Casimir bounds for a Heisenberg magnet on an infinite decorated chain of three sites per cell

Site i has spin sᵢ and spin vector Sᵢ (ħ = 1). H is the sum of h over all shifts of the site numbers by multiples of 3. Enclose the ground-state energy per cell, e₀, for
  (a) h = −S₁·S₃ + 2S₂·S₃ + 2S₂·S₅ + 2S₂·S₆ + 2S₃·S₅ + 2S₃·S₆, with spin 5/2 on sites 1 and 3; 1/2 on site 2
  (b) h = S₁·S₃ + S₂·S₃ + S₂·S₅ + S₂·S₆ + S₃·S₅ + S₃·S₆, with spin 5/2 on sites 1 and 3; 1/2 on site 2
  (c) h = 2S₁·S₃ + 3S₂·S₃ + 3S₂·S₅ + 3S₂·S₆ + 2S₃·S₅ + 3S₃·S₆, with spin 1/2 on site 1; 5/2 on sites 2 and 3

(a) Giving each term its own lowest eigenvalue, e₀ ≥ −143/4. Larger blocks can do better, and the addition of angular momenta solves some of them. Translates of a term count as the same term.

If the spins of two groups of sites add up to p ≥ q, the scalar product of their spin vectors is at least −q(p + 1). Allowing stars (a site with some of its neighbours), write h as the sum of the left sides in
  −S₁·S₃ ≥ −25/4
  S₅·(S₂ + S₃ + S₆ + S₈ + S₉) ≥ −(1/2)·(19/2) = −19/4
  S₆·(S₂ + S₃ + S₅ + S₈ + S₉) ≥ −(5/2)·(15/2) = −75/4
The shared terms add up: 1·2 = 2 for S₂·S₅, S₃·S₆; 1 + 1 = 2 for S₃·S₅, S₂·S₃, S₂·S₆. So e₀ ≥ −119/4 = −29.75.

Over all pairs of a group with total spin S, Σ Sᵢ·Sⱼ = [S(S+1) − Σ sᵢ(sᵢ+1)]/2. Allowing fully connected groups, write h as the sum of the left sides in
  −S₁·S₃ ≥ −25/4
  (1/2)S₅·(S₂ + S₃ + S₈ + S₉) ≥ −(1/2)·(1/2)·7 = −7/4
  (1/2)S₆·(S₂ + S₃ + S₈ + S₉) ≥ −(1/2)·(5/2)·7 = −35/4
  S₂·S₃ + S₂·S₅ + S₂·S₆ + S₃·S₅ + S₃·S₆ + S₅·S₆ ≥ (0 − 2·(3/4) − 2·(35/4))/2 = −19/2
Here (1/2)·2 + 1 = 2 for S₂·S₅, S₃·S₆; 1/2 + 1/2 + 1 = 2 for S₃·S₅, S₂·S₆; 1·2 = 2 for S₂·S₃. So e₀ ≥ −105/4 = −26.25. Allowing bipartite blocks (two groups with every bond between them) gains nothing.

For an upper bound, take the state, repeated every six sites, with
  S₁ᶻ = S₃ᶻ = 5/2, S₂ᶻ = 1/2, S₄ᶻ = S₆ᶻ = −5/2, S₅ᶻ = −1/2
A bond between separate factors of the state gives ⟨Sᵢᶻ⟩⟨Sⱼᶻ⟩. Two cells give e₀ ≤ [−(5/2)·(5/2) + 2·(1/2)·(5/2) + 2·(1/2)·(−1/2) + 2·(1/2)·(−5/2) + 2·(5/2)·(−1/2) + 2·(5/2)·(−5/2) − 25/4 + 2·(−1/2)·(−5/2) + 2·(−1/2)·(1/2) + 2·(−1/2)·(5/2) + 2·(−5/2)·(1/2) + 2·(−5/2)·(5/2)]/2 = −87/4 = −21.75.

Hence −26.25 ≤ e₀ ≤ −21.75, a gap of 21% of the trial energy's depth below the spectrum's mean (at 0).

(b) Term by term, e₀ ≥ −47/2.

Allowing stars, write h as the sum of the left sides in
  (1/2)S₁·S₃ ≥ −(1/2)·(5/2)·(7/2) = −35/8
  (1/2)S₅·(S₂ + S₃ + S₆ + S₈ + S₉) ≥ −(1/2)·(1/2)·(19/2) = −19/8
  (1/2)S₆·(S₂ + S₃ + S₄ + S₅ + S₈ + S₉) ≥ −(1/2)·(5/2)·10 = −25/2
Here 1/2 + 1/2 = 1 for S₁·S₃, S₃·S₅, S₂·S₃, S₂·S₆; (1/2)·2 = 1 for S₂·S₅, S₃·S₆. So e₀ ≥ −77/4 = −19.25.

Allowing fully connected groups, write h as the sum of the left sides in
  (3/4)S₁·S₃ ≥ −(3/4)·(5/2)·(7/2) = −105/16
  (1/4)S₅·(S₂ + S₃ + S₈ + S₉) ≥ −(1/4)·(1/2)·7 = −7/8
  (1/4)S₆·(S₂ + S₃ + S₄ + S₈ + S₉) ≥ −(1/4)·(5/2)·(19/2) = −95/16
  (1/2)[S₂·S₃ + S₂·S₅ + S₂·S₆ + S₃·S₅ + S₃·S₆ + S₅·S₆] ≥ (1/2)(0 − 2·(3/4) − 2·(35/4))/2 = −19/4
Here 3/4 + 1/4 = 1 for S₁·S₃; (1/4)·2 + 1/2 = 1 for S₂·S₅, S₃·S₆; 1/4 + 1/4 + 1/2 = 1 for S₃·S₅, S₂·S₆; (1/2)·2 = 1 for S₂·S₃. So e₀ ≥ −145/8 = −18.125. Allowing bipartite blocks gains nothing.

For an upper bound, take the state, repeated every six sites, with
  S₁ᶻ = S₆ᶻ = −5/2, S₂ᶻ = 1/2, S₃ᶻ = S₄ᶻ = 5/2, S₅ᶻ = −1/2
Two cells give e₀ ≤ [(−5/2)·(5/2) + (1/2)·(5/2) + (1/2)·(−1/2) + (1/2)·(−5/2) + (5/2)·(−1/2) + (5/2)·(−5/2) + (5/2)·(−5/2) + (−1/2)·(−5/2) + (−1/2)·(1/2) + (−1/2)·(5/2) + (−5/2)·(1/2) + (−5/2)·(5/2)]/2 = −14.

Hence −18.125 ≤ e₀ ≤ −14, a gap of 29% of the trial energy's depth below the spectrum's mean (at 0).

(c) Term by term, e₀ ≥ −126.

Allowing stars, write h as the sum of the left sides in
  (1/2)S₁·S₃ ≥ −(1/2)·(1/2)·(7/2) = −7/8
  S₅·(S₂ + S₆ + S₈ + S₉) ≥ −(5/2)·11 = −55/2
  (1/2)S₅·(S₂ + S₃ + S₆ + S₈ + S₉) ≥ −(1/2)·(5/2)·(27/2) = −135/8
  (3/2)S₆·(S₂ + S₃ + S₄ + S₅ + S₈ + S₉) ≥ −(3/2)·(5/2)·14 = −105/2
Here 1/2 + 3/2 = 2 for S₁·S₃, S₃·S₅; 1·2 + (1/2)·2 = 3 for S₂·S₅; 1 + 1/2 + 3/2 = 3 for S₂·S₃, S₂·S₆; (3/2)·2 = 3 for S₃·S₆. So e₀ ≥ −391/4 = −97.75.

Allowing fully connected groups, write h as the sum of the left sides in
  (5/4)S₁·S₃ ≥ −(5/4)·(1/2)·(7/2) = −35/16
  (3/4)S₅·(S₂ + S₈ + S₉) ≥ −(3/4)·(5/2)·(17/2) = −255/16
  (1/4)S₆·(S₂ + S₃ + S₄ + S₉) ≥ −(1/4)·(5/2)·9 = −45/8
  (1/2)S₆·(S₂ + S₃ + S₄ + S₈ + S₉) ≥ −(1/2)·(5/2)·(23/2) = −115/8
  (3/2)[S₂·S₃ + S₂·S₅ + S₂·S₆ + S₃·S₅ + S₃·S₆ + S₅·S₆] ≥ (3/2)(0 − 4·(35/4))/2 = −105/4
Here 5/4 + 1/4 + 1/2 = 2 for S₁·S₃; (3/4)·2 + 3/2 = 3 for S₂·S₅; 3/4 + 1/4 + 1/2 + 3/2 = 3 for S₂·S₆; (1/4)·2 + (1/2)·2 + 3/2 = 3 for S₃·S₆; 1/2 + 3/2 = 2 for S₃·S₅; (3/2)·2 = 3 for S₂·S₃. So e₀ ≥ −515/8 = −64.375. Allowing bipartite blocks gains nothing.

For an upper bound, take the state, repeated every six sites, with
  S₁ᶻ = −1/2, S₂ᶻ = S₃ᶻ = 5/2, S₄ᶻ = 1/2, S₅ᶻ = S₆ᶻ = −5/2
Two cells give e₀ ≤ [2·(−1/2)·(5/2) + 3·(5/2)·(5/2) + 3·(5/2)·(−5/2) + 3·(5/2)·(−5/2) + 2·(5/2)·(−5/2) + 3·(5/2)·(−5/2) + 2·(1/2)·(−5/2) + 3·(−5/2)·(−5/2) + 3·(−5/2)·(5/2) + 3·(−5/2)·(5/2) + 2·(−5/2)·(5/2) + 3·(−5/2)·(5/2)]/2 = −105/2 = −52.5.

Hence −64.375 ≤ e₀ ≤ −52.5, a gap of 23% of the trial energy's depth below the spectrum's mean (at 0).